GeH₃ torsion in digermane: the A–E splitting

The GeH₃ group of digermane (SMILES [GeH3][GeH3]) turns about its Ge–Ge bond. In cm⁻¹, on 2π-periodic functions,

H = −5.33 d²/dφ² + V, V = 271(1 − cos 3φ)/2.

V was fitted to MP2/def2-TZVPP energies along a relaxed scan, and F = 5.33 comes from the reduced moment of inertia; the rounded numbers define H.

H mixes the waves exp(imφ) only within a class of m modulo 3. Let E_A and E_E be the lowest levels for m ≡ 0 and m ≡ 1, and bound δ = E_E − E_A. All claims are about this model, not about experiment.

Bounds, including derived ones, are rounded outwards (lower ones down, upper ones up). Widths, ratios and the difference of two Ritz values come from the printed numbers.

With c = cos 3φ, V = 135.5 − 135.5c ≥ 0. The positive function exp(bc) has local energy Hψ/ψ = V + 47.97(bc − b²(1 − c²)). At b = 1.06 that is 81.60091 − 84.6518c + 53.89909c², least at c = 0.785, so by Barta's inequality both levels are at least 48.36.

In plane waves the diagonal is 5.33m² + 135.5, and m is coupled to m ± 3 by −67.75. For E_E keep the 3 waves m = −2, 1, 4, whose diagonal entries are 156.82, 140.83, 220.78. The lowest eigenvector of this block is about (0.552, 0.766, 0.329), and gives E_E ≤ 62.9.

Since V ≥ 0 and E_E ≤ 62.9, on the omitted waves H − E_E is at least the diagonal matrix 5.33m² − 62.9, which is 70.35 at m = −5 and 198.27 at m = 7, and larger beyond. Eliminating them (a Schur complement) therefore takes at most Σₘ H_am H_mb/(5.33m² − 62.9) from the block, as a matrix in a and b. The corners lose 67.75²/70.35 = 65.246 at m = −2 and 67.75²/198.27 = 23.151 at m = 4. With 33.6 subtracted from its diagonal, the lowered block has the positive pivots 57.97, 28.06, 0.42. So E_E ≥ 33.6.

Keeping more waves of least |m| in each class gives:

waves | E_A | E_E | δ | width/final δ | time
1 | ≤ 135.5 | ≤ 140.9 | no bound | – | 1 ms
3 | [45.9, 60.8] | [33.6, 62.9] | [−28, 17] | 800 | 8 ms
5 | [53.69, 54.02] | [53.62, 54.28] | [−0.40, 0.59] | 18 | 20 ms
7 | [53.7812, 53.7843] | [53.8365, 53.8448] | [0.052, 0.064] | 0.21 | 30 ms
9 | [53.781714, 53.781727] | [53.838032, 53.838076] | [0.056305, 0.056362] | 0.0010 | 50 ms
11 | [53.78171542, 53.78171546] | [53.83803744, 53.83803756] | [0.05632198, 0.05632214] | 2.8×10⁻⁶ | 70 ms

With 1 wave the omitted floor, 47.97 at |m| = 3, is not above the rounded upper bound 135.5, so E_A has no Schur bound. Barta's bound misses E_A by 5.4, or 96 times δ, and the Schur bound overtakes it with 5 waves. The two levels' brackets separate with 7 waves. The difference of two Ritz values is no bound: with 5 waves it is 0.26. For digermane the splitting is 1.6884 to 1.6885 GHz, 0.0106 of the free rotor's value 5.33 cm⁻¹.

Changing one thing at a time:

change | waves | E_A | δ | lower end/0.05632198
GeD₃ (F = 4) | 11 | [47.007, 47.008] | [0.01228, 0.01229] | 0.218
GeT₃ (F = 3.56) | 13 | [44.484, 44.485] | [0.006209, 0.006210] | 0.110
coefficient 271 lowered to 230 | 11 | [49.239, 49.240] | [0.1041, 0.1042] | 1.85
coefficient 271 raised to 310 | 11 | [57.777, 57.778] | [0.03242, 0.03243] | 0.576

Here H is Mathieu's operator with q = 271/47.97 ≈ 5.64936. The deep-well formula 287.82·√(2/π)·q^(3/4)·exp(−4√q) gives 0.06253, which is 1.11 times the certified 0.05632198.

Gaps and ratios use the printed bounds unless stated. Intermediate decimals and uncertified values are each rounded from full precision. The final splitting is the row with 11 waves.